Ground state of 18 particles with the Coulomb repulsion 1/r on a ring torus

18 identical classical particles lie on the torus (ρ − 2)² + z² = 1 (ρ is the distance from the z axis). Each of the 153 pairs adds v = 1/r, with r the straight-line distance. Enclose the lowest energy E₀ over all configurations.

Bounds are rounded outwards (lower ones down, upper ones up). Gaps come from the printed bounds.

The tangent in r² at r = 4.37 gives v ≥ 0.34324 − 0.0059914r² (rounded outwards). All points lie in a ball of squared radius 9, so Σ_pairs r² ≤ 2916, and E₀ ≥ 35.0. A regular 18-gon at ρ = 3 has the distances 1.042, 2.052, 3, 3.857, 4.596, 5.196, 5.638, 5.909, 6. Unrounded, they give v = 0.9598, 0.4873, 0.3333, 0.2593, 0.2176, 0.1925, 0.1774, 0.1692, 0.1667, so E₀ ≤ 51.84.

The best of 600 numerical descents (point group D9d), with its particles grouped by place on the meridian, and with distances and energies from the unrounded positions:
particles | ρ | z | azimuths φ (°) | nearest r | Σv within
9 | 2.725 | 0.689 | 0 40 80 120 160 200 240 280 320 | 1.672 | 10.98175
9 | 2.725 | −0.689 | 20 60 100 140 180 220 260 300 340 | 1.672 | 10.98175
Pairs between rows add 25.75348. The total, verified and rounded up, gives E₀ ≤ 47.7170.

Let K(x, x′) = Σ_m K_m(s, s′) cos m(φ − φ′), s being the place on the meridian. If each K_m is a positive semidefinite form in a few functions of s, then Σ_ij K, with i = j included, is a sum of squares. Subtracting it and sharing the one-body terms among the pairs gives E₀ ≥ 153 min [v − 2K(x, x′) + W(x) + W(x′)] with W = −K(x, x)/17. With functions adapted to the trial configuration above, a semidefinite program picks K at sampled positions, and the minimum is then bounded rigorously on small cells that cover all positions. Its dual, the relaxed optimum, is a pair distribution that no configuration need have. The table gives its (uncertified) particle count and mean z in zones cut midway between the rows above, omitting zones with under 0.01 and merging neighbours whose means nearly coincide. Gaps are relative to 18a|v′(a)| = 10.8, with a = 1.67 the median nearest distance.
functions for m = 0, 1, … | relaxed optimum | lower bound | gap | seconds
4 2 1 1 | 18 at ≈0 | 43.63 | 38% | 7.2
4 3 2 2 1 1 | 9.06 at 0.51, 8.94 at −0.52 | 46.63 | 10% | 6.7
6 5 5 3 2 2 1 1 | 8.98 at 0.69, 9.02 at −0.69 | 47.577 | 1.3% | 7.8
8 7 7 6 5 4 3 3 2 1 1 | 9 at 0.69, 9 at −0.69 | 47.7100 | 0.065% | 11

A harmonic costs nothing on a thin ring where its own sum vanishes. On the trial's first row of 9, the unrounded angles give Σ_ij cos m(φ − φ′) = 0, 0, 0, 0, 0, 0, 0, 0, 81, 0 for m = 1 to 10. Most of the best kernel's gap of 0.0070 is lost in passing from sampled positions to whole cells.

In all, 47.7100 ≤ E₀ ≤ 47.7170, a gap of 0.065% against the tangent's 118%.